Delsarte–Yudin bounds for 20 quaternionic lines on ℍP³ with the image-screened repulsion 1/r − 1/√(r² + 0.16)

N = 20 lines in quaternionic 4-space act as classical particles. Unit vectors x and y have the distance r = √(1 − |⟨x,y⟩|²). The energy E sums 1/r − 1/√(r² + 0.16) over all 190 pairs, and E₀ is its minimum.

Bounds are rounded outwards (lower ones down, upper ones up). Gaps come from the printed bounds.

Write 1/r − 1/√(r² + 0.16) as f(t), with t = |⟨x,y⟩|². The zonal polynomials of ℍP³ are P₁ = (4t − 1)/3, P₂ = (15t² − 9t + 1)/7, P₃ = (55t³ − 55t² + 15t − 1)/14, P₄ = (1001t⁴ − 1430t³ + 660t² − 110t + 5)/126, … By the addition theorem, each structure factor S_k = 1 + (1/10) Σ_pairs P_k(t) is a sum of squares. For h = Σ c_k P_k,
E = 200 c₀ − 10 h(1) + Σ_pairs (f − h) + 10 Σ_(k≥1) c_k S_k,
so E₀ ≥ 200 c₀ − 10 h(1) if h ≤ f and c₁, c₂, … ≥ 0.

Where should h touch f? The uniform moments are ⟨t^j⟩ = 1/4, 1/12, … If S₁ to S_m vanished, a particle's 19 partners would have Σ t^j = 20⟨t^j⟩ − 1 = 4, 2/3, … up to j = m. Rule m, the Gauss or Radau quadrature for these sums, puts w partners at each root t of a polynomial. As f's derivatives are nonnegative, its Hermite interpolant there is an h ≤ f. Each has c_k ≥ 0, and proves E₀ ≥ 10 Σ w f. The last column is the rule's own 1 + Σ w P_(m+1)(t), which no real configuration can make negative. All entries are calculated from the unrounded t and w.
m | polynomial | t (w) | f(t) | lower bound | S_(m+1)
1 | 19t − 4 | 4/19 (19) | 0.09920 | 18.84803666 | 0.38
At m = 2 the rule needs w = −5.0 at t = 0. Rule 1 has S₃ = 1.3, S₄ = 0.96, S₅ = 0.96, S₆ = 1.0, S₇ = 0.99, and nothing negative up to k = 12, so by duality those degrees add nothing.

The best of 1000 numerical descents has, numerically, the same distances around every particle. Its pairs lie at t = 4/19 (×190), where f = 0.09920. Its verified energy gives 18.84803666 ≤ E₀ ≤ 18.84803667. Random positions average 21.833, so the correlation energy (the amount that the upper bound saves) is 2.985. Relative to the correlation energy, the gap is under 10⁻⁵% at degree 1.

This configuration is thus optimal to the accuracy shown. Numerically it has S₁ = 0, S₂ = 0.376, S₃ = 1.32.